Cutting a C₂₂H₁₆ hydrocarbon with four hexagons into fragments: lower bounds in the extended Hubbard model

The molecule is C₂₂H₁₆, with the SMILES C=Cc1cc(C=C)c2ccc3cc4ccccc4cc3c2c1. Its 22 carbons, numbered in that order, have one π orbital each, and the 25 bonds are 1–2–…–7, 8–9–…–22, 3–22, 5–8, 8–21, 11–20 and 13–18. The Hamiltonian is H = −t Σ hᵢⱼ + U Σ nᵢ↑nᵢ↓ + V Σ (nᵢ − 1)(nⱼ − 1), where hᵢⱼ = Σσ (c†ᵢσ cⱼσ + h.c.) hops along a bond. Here t = 1, U = 4 and V = 1.5 on the bonds, so energies are in units of t.

We bound E₀, the lowest energy of this finite lattice model with 22 π electrons, using interacting pieces of at most six atoms.

Bounds are rounded outwards (lower ones down, upper ones up). Gaps and percentages come from the printed numbers.

From above, the best determinant found, which breaks spin symmetry with |n↑ − n↓| up to 0.69, gives −15.793 and a matrix-product state of bond dimension 300 gives E₀ ≤ −18.273, with a hopping energy of −27.2. For a lower bound, put xᵢ = nᵢ − 1 and qᵢ = xᵢ²/2. Since Σxᵢ = 0, the on-site terms equal 4Σqᵢ. If H is cut into pieces, E₀ is at least the sum of their lowest eigenvalues, each taken over all electron numbers N and spins S (Anderson's bound).

Start with the bonds. Each term is shared equally among those of the 25 pieces that contain it. Like pieces share a row.

piece | how many | N, S | energy ≥
−h₁₂ + 4q₁ + 2q₂ + (3/2)x₁x₂ | 2 | 2, 0 | −1.3861
−h₂₃ + 2q₂ + (4/3)q₃ + (3/2)x₂x₃ | 14 | 2, 0 | −1.9185
−h₅₈ + (4/3)(q₅ + q₈) + (3/2)x₅x₈ | 5 | 2, 0 | −2.0851
−h₉,₁₀ + 2(q₉ + q₁₀) + (3/2)x₉x₁₀ | 4 | 2, 0 | −1.7656

So E₀ ≥ −2×1.3861 − 14×1.9185 − 5×2.0851 − 4×1.7656 = −47.1191. The pieces' ground states disagree: ⟨q₂⟩ is 0.162 in {1, 2} but 0.240 in {2, 3} (the trial state has 0.144). Moving a little of a term to the piece where it contributes the higher energy raises the sum.

The next table tunes the shares, then adds a free-electron piece that spans the whole graph (its minimum is −Σ|one-electron levels|), and then lets overlapping pieces trade terms Sᵢ·Sⱼ, xᵢxⱼ and longer hops that cancel in the sum. A piece that lies inside a larger one is dropped. A linking piece is a bond that those rings miss, with its neighbours if that makes at most six.

pieces | how many | atoms in each | equal | tuned | free piece | trades | gap/hopping energy | seconds
bonds | 25 | 2 | −47.12 | −46.86 | −28.58 | −28.58 | 38% | 7.2
stars (an atom and its neighbours) | 20 | 3–4 | −25.51 | −21.74 | −21.71 | −21.65 | 12% | 7.7
connected triples | 36 | 3 | −29.24 | −25.71 | −23.58 | −23.38 | 19% | 13
hexagons with linking pieces | 6 | 5–6 | −23.78 | −23.07 | −21.89 | −21.61 | 12% | 18
connected sets of four | 60 | 4 | −29.30 | −21.64 | −21.61 | −20.90 | 9.7% | 140
bonds with all their neighbours | 23 | 4–6 | −25.64 | −21.10 | −21.09 | −19.99 | 6.3% | 110

For the bonds with all their neighbours, the three steps remove 62%, 0.1% and 15% of the equal shares' gap. The connected sets of four end above the hexagons with linking pieces, although the latter have up to six atoms.

Here is a whole certificate on the hexagons with linking pieces, with the shares from the column “free piece” rounded. A piece's slack is its mean in the trial state less its bound.

piece | copies | N, S | energy ≥ | slack
−(h₁₂ + h₂₃) − 0.4h₃₄ − 0.3h₃,₂₂ + 4(q₁ + q₂) + 3.2q₃ + 0.3q₄ + 0.4q₂₂ + 1.5(x₁x₂ + x₂x₃) + 0.7x₃x₄ + x₃x₂₂ | 1 | 4, 0 or 6, 0 | −2.184 | 0.168
−0.5h₃₄ − 0.6h₃,₂₂ − 0.3h₄₅ − 0.1h₅₈ − 0.4h₂₁,₂₂ + 0.8(q₃ + q₈) + 3.4q₄ − 0.2q₅ + 2.1q₂₁ + 3.6q₂₂ + 0.8x₃x₄ + 0.5x₃x₂₂ + 0.7x₄x₅ − 0.1x₅x₈ + x₈x₂₁ + 1.5x₂₁x₂₂ | 1 | 6, 0 | −1.411 | 0.361
−0.6h₄₅ − 0.9h₅₆ − 0.4h₅₈ − h₆₇ + 0.3q₄ + 4.2q₅ + 4(q₆ + q₇) + q₈ + 0.8x₄x₅ + 1.5(x₅x₆ + x₆x₇) + 1.6x₅x₈ | 1 | 5, 1/2 | −2.301 | 0.214
−0.6(h₈₉ + h₁₀,₁₁) − 0.3h₈,₂₁ − 0.9h₉,₁₀ − 0.2h₁₁,₂₀ + 2.2q₈ + 4(q₉ + q₁₀) + 2q₁₁ + 1.5q₂₀ + 1.9q₂₁ + 1.5(x₈x₉ + x₉x₁₀ + x₁₀x₁₁ + x₂₀x₂₁) + 0.5(x₈x₂₁ + x₁₁x₂₀) | 1 | 6, 0 | −1.852 | 0.758
−0.5(h₁₁,₁₂ + h₁₉,₂₀) − 0.2(h₁₁,₂₀ + h₁₃,₁₈) − 0.4(h₁₂,₁₃ + h₁₈,₁₉) + 2q₁₁ + 4(q₁₂ + q₁₉) + 1.6q₁₃ + 1.7q₁₈ + 2.5q₂₀ + 1.5(x₁₁x₁₂ + x₁₂x₁₃ + x₁₈x₁₉ + x₁₉x₂₀) + x₁₁x₂₀ + 0.3x₁₃x₁₈ | 1 | 6, 0 | −1.475 | 0.686
−0.6h₁₃,₁₄ − 0.1h₁₃,₁₈ − (h₁₄,₁₅ + h₁₅,₁₆) − 0.9h₁₆,₁₇ − 0.5h₁₇,₁₈ + 2.4q₁₃ + 4(q₁₄ + q₁₅ + q₁₆ + q₁₇) + 2.3q₁₈ + 1.5(x₁₃x₁₄ + x₁₄x₁₅ + x₁₅x₁₆ + x₁₆x₁₇ + x₁₇x₁₈) + 1.2x₁₃x₁₈ | 1 | 6, 0 | −3.093 | 0.478
−0.1(h₃₄ + h₃,₂₂ + h₄₅ + h₅₆ + h₉,₁₀ + h₁₆,₁₇) − 0.5(h₅₈ + h₁₁,₁₂ + h₁₇,₁₈ + h₁₉,₂₀) − 0.4(h₈₉ + h₁₀,₁₁ + h₁₃,₁₄) − 0.7(h₈,₂₁ + h₁₃,₁₈) − 0.6(h₁₁,₂₀ + h₁₂,₁₃ + h₁₈,₁₉ + h₂₁,₂₂) − h₂₀,₂₁ | 1 | free | −9.665 | 1.041

So E₀ ≥ −2.184 − 1.411 − 2.301 − 1.852 − 1.475 − 3.093 − 9.665 = −21.981. The slacks add up to 3.706, which is this certificate's gap up to rounding, and 28% of that lies in the free piece. The best entry in the table of all the cuts gives −19.99 ≤ E₀ ≤ −18.273.